Bounds on the charge gap of a C₁₂H₁₀ hydrocarbon with one square and one hexagon in the Hubbard model

The molecule is C₁₂H₁₀, with the SMILES C=C1C=CC=C(C2=CC=C2)C1=C. Its 12 carbons, numbered in that order, have one π orbital each, and the 13 bonds are 1–2–…–10, 11–12, 2–11, 6–11 and 7–10. The Hamiltonian is H = −t Σ hᵢⱼ + U Σ nᵢ↑nᵢ↓, where hᵢⱼ = Σσ (c†ᵢσ cⱼσ + h.c.) hops along a bond. Here t = 1 and U = 1, so energies are in units of t.

E(N) is the lowest energy of this finite lattice model with N π electrons and any spin. We bound Δ = E(13) + E(11) − 2E(12), the model's ionization energy less its electron affinity.

Bounds are rounded outwards (lower ones down, upper ones up). Differences and percentages come from the printed numbers.

The Hückel levels are ±2.3834, ±1.9864, ±1.2985, ±1.2298, ±0.4183 and 0 (twice), so 12 free electrons leave an open shell, with two in the two orbitals at 0. The graph is bipartite, so particle–hole symmetry gives E(13) = E(11) + 1.

energy | N = 11 | N = 12 | N = 13 | second difference
free electrons | −14.6328 | −14.6328 | −14.6328 | 0.0000
least interaction energy | 0 | 0 | 1 | 1
best determinant found (upper bounds) | −12.225 | −11.846 | −11.225 | 0.242
Lanczos vector (upper bounds) | −12.427 | −12.053 | −11.427 | 0.252

The Lanczos vectors have spins 1/2, 0 and 1/2. To prove Δ > 0, lower bounds on E(11) and E(13) must add up to more than 2×(−12.053) = −24.106. For each N we minimize ⟨H⟩ over moments for which ⟨A†B⟩ is a positive semidefinite matrix and ⟨A†(Σnᵢ − N)⟩ = 0, averaging over the symmetry (8↔10), and verify the dual solution in interval arithmetic. For N = 11 and 13 every multiplet has a member with total Sᶻ = ½, so that is fixed too. Rung 0 draws A and B from 1, cᵢσ, nᵢ, nᵢ↑nᵢ↓, cᵢ↑cᵢ↓ and the spins Sᵢ, and each later rung adds a family, all together with adjoints, spin-rotated images and i ↔ j.

rung | added | most moments | seconds | E(11) ≥ | E(12) ≥ | E(13) ≥ | Δ ≥ | Δ ≤
0 | – | 758 | 3.4 | −14.633 | −14.633 | −13.633 | −4.160 | 5.412
1 | nᵢ↓cᵢ↑ on the 12 atoms | 1092 | 4.3 | −12.747 | −12.427 | −11.747 | −0.388 | 1.000
2 | Sᶻᵢcⱼ↑ + S⁻ᵢcⱼ↓ on the 13 bonds | 2376 | 27 | −12.579 | −12.202 | −11.579 | −0.052 | 0.550
3 | nᵢcⱼ↑ on the 13 bonds | 4345 | 122 | −12.563 | −12.195 | −11.563 | −0.020 | 0.536

No rung decides the sign of Δ, which the trial states put at 0.252. The last brackets on the three energies are 0.136, 0.142 and 0.136 wide, which makes that on Δ 0.556 wide, or 221% of the trial states' |Δ|.

Rung 2 gives these bounds when it is told less about the sector.

rung 2 with | E(11) ≥ | E(12) ≥ | E(13) ≥ | Δ ≥ | Δ ≤
no condition on Sᶻ | −12.605 | −12.202 | −11.605 | −0.104 | 0.550
only ⟨Σnᵢ⟩ = N | −12.605 | −12.202 | −11.605 | −0.104 | 0.550

These are some of the last rung's uncertified moments, with the symmetry-averaged trial states' in brackets.

moment | N = 11 | N = 12 | N = 13
⟨n₁⟩ | 0.881 (0.856) | 1.000 (1.000) | 1.119 (1.144)
⟨n₂⟩ | 0.964 (0.971) | 1.000 (1.000) | 1.036 (1.029)
⟨n₃⟩ | 0.879 (0.829) | 1.000 (1.000) | 1.121 (1.171)
⟨n₄⟩ | 0.953 (0.961) | 1.000 (1.000) | 1.047 (1.039)
⟨n₅⟩ | 0.878 (0.824) | 1.000 (1.000) | 1.122 (1.176)
⟨n₆⟩ | 0.954 (0.963) | 1.000 (1.000) | 1.046 (1.037)
⟨n₇⟩ | 0.869 (0.827) | 1.000 (1.000) | 1.131 (1.173)
Σ⟨nᵢ↑nᵢ↓⟩ | 1.789 (1.990) | 2.192 (2.335) | 2.789 (2.990)

For other values of U rung 2 gives:

U | E(11) | E(12) | E(13) | Δ ≥ | trial Δ | Δ ≤
2 | [−11.018, −10.642] | [−10.253, −9.955] | [−9.018, −8.642] | −0.126 | 0.626 | 1.222
4 | [−8.909, −8.162] | [−7.522, −6.999] | [−4.909, −4.162] | 0.180 | 1.674 | 2.720
8 | [−6.772, −5.761] | [−4.661, −4.107] | [1.228, 2.239] | 2.670 | 4.692 | 5.800
16 | [−5.184, −4.129] | [−2.532, −2.170] | [10.816, 11.871] | 9.972 | 12.082 | 12.806